Raising a lower bound with batches of operators: one C–H σ bond and one C–S π bond of thioformaldehyde

Thioformaldehyde (CH₂S, SMILES C=S). Bond lengths in Å: C–S 1.60; C–H3 1.08. We keep 4 electrons in 4 localized RHF/cc-pVDZ orbitals, and freeze the other 20. Filled in the mean field: 1 = σ(C–H3), 2 = π(C–S). Empty: 3 = π*(C–S), 4 = σ*(C–H3).

Let a_p and b_p remove an up and a down electron from orbital p, and E_pq = a_p†a_q + b_p†b_q. Then H = Σ h_pq E_pq + ½ Σ (pq|rs) (E_pq E_rs − δ_qr E_ps) is defined by these rounded integrals, with h_pq = h_qp and (pq|rs) = (qp|rs) = (rs|pq). Any others are set to zero. That can drop small repulsion integrals, apart from their mean field, which we add to h. With that and the rounding, this H is only a model of the active space. Energies are in millihartree.
h11 = −2100, h22 = −1477, h33 = −1372, h44 = −1183, h14 = −122, h23 = −225
(11|11) = 711, (11|22) = 333, (11|33) = 407, (11|44) = 641, (22|22) = 408, (22|33) = 405, (22|44) = 328, (33|33) = 452, (33|44) = 398, (44|44) = 633
(12|12) = 14, (13|13) = 29, (14|14) = 152, (23|23) = 118, (24|24) = 8, (34|34) = 20
(11|14) = 11, (11|23) = 122, (22|14) = 60, (33|14) = 89, (33|23) = 56, (44|14) = −6, (44|23) = 115
(12|13) = 19, (12|24) = 9, (12|34) = 14, (13|24) = 13, (13|34) = 21, (14|23) = 39, (24|34) = 12

E₀ is the lowest energy of this finite-basis H for 4 electrons with total spin 0. ⟨H⟩ is linear in the moments γ_pq = ⟨E_pq⟩ and Γ(pq|rs) = ⟨E_pq E_rs⟩ − δ_qr γ_ps, the spin-free one- and two-electron reduced density matrices (RDMs). As H is real, we can take the state to be real, with γ_pq = γ_qp and Γ(pq|rs) = Γ(rs|pq) = Γ(qp|sr). Minimizing ⟨H⟩ over all values of the moments that meet a chosen set of necessary conditions is a semidefinite program, and gives a lower bound (the variational 2-RDM method, or bootstrap).

Our operators are the excitations E_pq, the triplet excitations M_pq = √6 b_p†a_q, the singlet pairs S_pq = b_q a_p + b_p a_q, the triplet pairs T_pq = √6 a_q a_p, the hole pairs S† and T†, and c_p = √2 a_p and c†. The square roots only clear fractions. Averaging a state over all directions of its spin leaves γ and Γ unchanged, so we always do so, for trial states too. Then γ and Γ determine the averages of our operators' products.

The N-representability conditions that we impose are:
- Sum rules, two for the number of electrons and one for the total spin: Σ γ_pp = 4, Σ_r Γ(pq|rr) = 3γ_pq and Σ_r Γ(pr|rq) = 0.
- Box bounds: 0 ≤ γ_pp ≤ 2, 0 ≤ Γ(pp|qq) ≤ 4, and any other γ is within ±1 and Γ within ±2.
- ⟨A†A⟩ ≥ 0 for each single operator A above.
- The square O†O has ⟨O†O⟩ ≥ 0 for every real combination O of the operators in a chosen basis, so that their moment matrix ⟨A†B⟩ is positive semidefinite. It has a block for each type of operator, and the constant 1 counts as type E. Complete blocks give the P (S, T), Q (S†, T†) and G (E, M) conditions.

This H is small enough to diagonalize, so we do that first. To make a trial state, we take the main kets of the exact lowest state, and optimize and round their amplitudes. This trial state, which we don't normalize, gives an upper bound. In its kets, pq creates the singlet pair a_p†b_q† + a_q†b_p†, and pp creates a_p†b_p†.
ψ = 200|11 22⟩ − 44|11 33⟩ − 17|22 44⟩ + 7|11 23⟩ + 4|12 34⟩ − 4|22 33⟩ + 4|33 44⟩ − 2|14 23⟩
Its energy is U ≈ −4773.332, and its correlation energy, counted from its first ket, is 42. The orbitals hold 1.98, 1.90, 0.10 and 0.02 electrons. By the gap we mean U minus the lower bound, and by a gain or loss a rise or fall of the lower bound. We also solve with complete blocks beforehand, and use that bound and E₀ to judge our progress and decide when to stop.

We start with the operators that act only within orbitals {1, 4} or {2, 3}:
Complete blocks: c, c†
Block E: 1, E11, E14, E22, E23, E32, E33, E41, E44
Block M: M11, M14, M22, M23, M32, M33, M41, M44
Block S: all but S12, S13, S24 and S34
Block S†: all but S12†, S13†, S24† and S34†
Block T: T14, T23
Block T†: T14†, T23†
The bound is then −4777.76.

For a large molecule, one solve for each operator is too slow, so here we add batches of up to 3. A candidate is an operator or small group that would give its block a negative eigenvalue at the minimizer, and its square is that of the lowest eigenvector. In each round we shortlist up to 80 candidates, by cheap estimates that use ψ. Choices are made before rounding, and ties or very near ties are broken arbitrarily. Gains, losses and computed bounds follow from the rounded gaps, so a very small gain or loss shows as zero. Moments, matrix entries, weights and other diagnostics are each rounded from unrounded values, so they can disagree in the last digits, or show as zero when small. Numbers are computed in floating point unless they are called proved. Proved bounds are rounded outwards, and the windows between them come from the printed numbers, as do percentages. By the minimizer we mean the optimal moments, taken near their analytic centre if they aren't unique.

If a square averages to −v at the minimizer, forcing it up to zero should raise the bound by about kv²/2, where k is its stiffness. A new operator often gains more than that, since it allows other squares too. One extra solve gives the stiffness of every square: 1/k = gᵀ(∇²Φ)⁻¹g, where g is the gradient of that average with respect to the independent moments, and Φ = −μ Σ log det is the interior-point solver's barrier, summed over the blocks and scalar inequalities, at the central path's point with μ = gap/200.

Candidates can overlap, if they push the minimizer the same way. With C_ij = g_iᵀ(∇²Φ)⁻¹g_j, the overlap of two is C_ij/√(C_ii C_jj), and a batch's joint estimate is the maximum of w·v − wᵀCw/2 over weights w ≥ 0. We fill batches in several ways: by violation per operator, by estimate per operator, by whatever adds most to the joint estimate per operator, and by estimate within each of the two most promising blocks, if that gives a full batch that is new. To offset the factors √6, we divide the violations in blocks M, T and T† by 3 before comparing them. We then solve again for each batch and keep the best. The gains of single candidates and pairs are shown only for comparison, and the pairs are mostly those with the lowest and highest overlaps.

The dual solution is a certificate: it writes ⟨H⟩ as the bound plus nonnegative terms, such as weighted squares. A term's slack is its value in ψ, so the slacks add up to the gap and show where the bound, or ψ, falls short. In a tight certificate, an operator's square can therefore have a large weight only if the operator nearly annihilates ψ. A certificate's split into squares isn't unique, so squares that we quote in different places can come from different splits.

Round 1. The gap is 4.43.
Terms with most slack, taking at most one from each block: the square of M14 − 0.43 M33 − 0.36 M23 − 0.29 M22 + … with weight 88 has 0.9; the square of S23† + 0.33 S11† − 0.31 S22† + … with weight 110 has 0.5.
The off-diagonal moments that lower the minimizer's energy most, relative to ψ, are Γ(14|23) = −0.112 (−0.077 in ψ; coefficient 78 in ⟨H⟩, counting every term with this moment), Γ(13|24) = −0.11 (−0.02 in ψ; coefficient 26 in ⟨H⟩), Γ(13|13) = −0.11 (−0.04 in ψ; coefficient 29 in ⟨H⟩) and Γ(14|22) = −0.013 (−0.003 in ψ; coefficient 120 in ⟨H⟩).
The candidates in any of the batches:
add | lowest eigenvector of the enlarged matrix | eigenvalue −v | eigenvector's square in ψ | k | kv²/2 | gain
E12, E43 | 0.9 E12 + 0.5 E43 | −0.039 | 0.014 | 1800 | 1.4 | 1.06
E21, E34 | 0.9 E34 + 0.5 E21 | −0.039 | 0.013 | 1800 | 1.4 | 1.06
Some pairs of them:
one | other | overlap | gain from both
E12, E43 | E21, E34 | 0.99 | 1.65
The batches:
filled by | candidates | sum of estimates | joint estimate | gain
most violated | E12, E43 | 1.4 | 1.4 | 1.06
highest estimates | E21, E34 | 1.4 | 1.4 | 1.06
best joint estimate | E21, E34 | 1.4 | 1.4 | 1.06
We keep E21 and E34. The new certificate has E21 in the square of E34 + 0.44 E21, with weight 96.

Round 2. The gap is 3.37.
The candidates in any of the batches:
add | eigenvector | −v | in ψ | k | kv²/2 | gain
E12, E43 | 0.6 E12 − 0.6 E34 − 0.3 E21 + 0.3 E43 | −0.018 | 0.010 | 7400 | 1.2 | 0.59
E13 | 0.7 E13 − 0.6 E34 − 0.3 E21 | −0.0020 | 0.0055 | 74000 | 0.15 | 0.31
Some pairs of them:
one | other | overlap | gain from both
E12, E43 | E13 | 0.26 | 0.75
The batches:
filled by | candidates | sum of estimates | joint estimate | gain
most violated | E12, E43; E13 | 1.35 | 1.2 | 0.75
highest estimates | E12, E43; E13 | 1.35 | 1.2 | 0.75
best joint estimate | E12, E43; E13 | 1.35 | 1.2 | 0.75
We keep E12, E13 and E43. The new certificate has E43 in the square of E12 − 0.65 E34 + 0.37 E43 − 0.36 E21 + …, with weight 22, and its cross terms with E43 supply 17 of the coefficient 28 of Γ(12|34) in ⟨H⟩.

Round 3. The gap is 2.617.
Terms with most slack: the square of E13 − 0.94 E34 − 0.44 E21 + 0.37 E12 + … with weight 70 has 0.8; the square of M14 − 0.76 M33 − 0.17 M22 − 0.09 M41 + … with weight 43 has 0.24; the square of S33 + 0.7 S14 + 0.35 S23 + 0.21 S22 + … with weight 63 has 0.17.
Off the diagonal, the energy is lowered most by Γ(14|14) = −0.184 (−0.168 in ψ; coefficient 152 in ⟨H⟩), Γ(11|23) = 0.094 (0.103 in ψ; coefficient 244 in ⟨H⟩) and Γ(23|23) = −0.428 (−0.418 in ψ; coefficient 118 in ⟨H⟩).
The candidates in any of the batches:
add | eigenvector | −v | in ψ | k | kv²/2 | gain
E42 | 0.9 E13 − 0.4 E12 − 0.2 E43 + 0.04 E42 + … | −0.0026 | 0.0045 | 49000 | 0.17 | 0.207
S12†, S34† | S12† + 0.07 S34† | −0.0089 | 0.0012 | 18000 | 0.71 | 0.511
Some pairs of them:
one | other | overlap | gain from both
E42 | S12†, S34† | 0.51 | 0.526
The batches:
filled by | candidates | sum of estimates | joint estimate | gain
most violated | S12†, S34†; E42 | 0.88 | 0.72 | 0.526
highest estimates | S12†, S34†; E42 | 0.88 | 0.72 | 0.526
best joint estimate | S12†, S34†; E42 | 0.88 | 0.72 | 0.526
We keep E42, S12† and S34†. The new certificate has E42 in the square of E12 − 0.41 E34 + 0.37 E43 − 0.016 E42 + …, with weight 57.

With 8 operators added, the bound is −4775.423 and the gap is 2.091. We stop here, because little is left to gain in this way.

To judge what completing one block would gain, we can add up kv²/2 over the negative eigenvectors that it would have at the last minimizer:
block | lowest eigenvalue | Σ kv²/2 | gain
E | −0.00048 | 0.010 | 0.020
M | 0 | 0 | 0.000
S | −0.00078 | 0.007 | 0.009
S† | −0.00031 | 0.012 | 0.022
T | 0 | 0 | 0.000
T† | 0 | 0 | 0.000
Completing every block, which gives all of P, Q and G, would leave a gap of 2.053. Adding the T1 and T2 conditions as well, ⟨O†O + OO†⟩ ≥ 0 for every cubic O, would leave 0.237.

The sum-of-squares certificate for the conditions that we chose, rounded to rational numbers and verified in exact arithmetic, proves E₀ ≥ −4775.423. These are some of its main squares:
weight | operator | slack
389 | E14 + 0.23 E33 + 0.18 E22 − 0.42 + … | 0.26
131 | E22 + 0.95 E33 − 0.68 E23 − 1.94 + … | 0.23
124 | S11† + 0.09 S44† + 0.08 S22† + 0.08 S14† + … | 0.07
52 | M14 + 0.15 M23 + 0.11 M44 − 0.09 M41 + … | 0.05
32 | S22† − 0.42 S23† + 0.21 S33† + 0.07 S14† + … | 0.07
32 | M23 + 0.25 M22 − 0.22 M32 + 0.04 M44 + … | 0.04
The sum E22 + E33 counts the electrons in π(C–S) and π*(C–S) together, and that number fluctuates much less than its parts: its variance is 0.0015 in ψ, against 0.18 for E33 alone.
The sum E22 + E33 counts the electrons in π(C–S) and π*(C–S) together, and that number fluctuates much less than its parts: its variance is 0.0015 in ψ, against 0.18 for E22 alone.
To see why S11† and S44† go together, note that S11†|22 44⟩ = S44†|11 22⟩. These kets have amplitudes −17 and 200 in ψ, so they cancel in S11† + 0.085 S44†. Its square averages to 0.0016 in ψ, against 0.030 for S11† alone.

With the trial state, we have proved −4775.423 ≤ E₀ ≤ −4773.332, a window of 2.091, or 5.0% of ψ's correlation energy. Our earlier diagonalization gave E₀ ≈ −4773.569, so the lower bound is off by 1.854 and the upper by 0.237.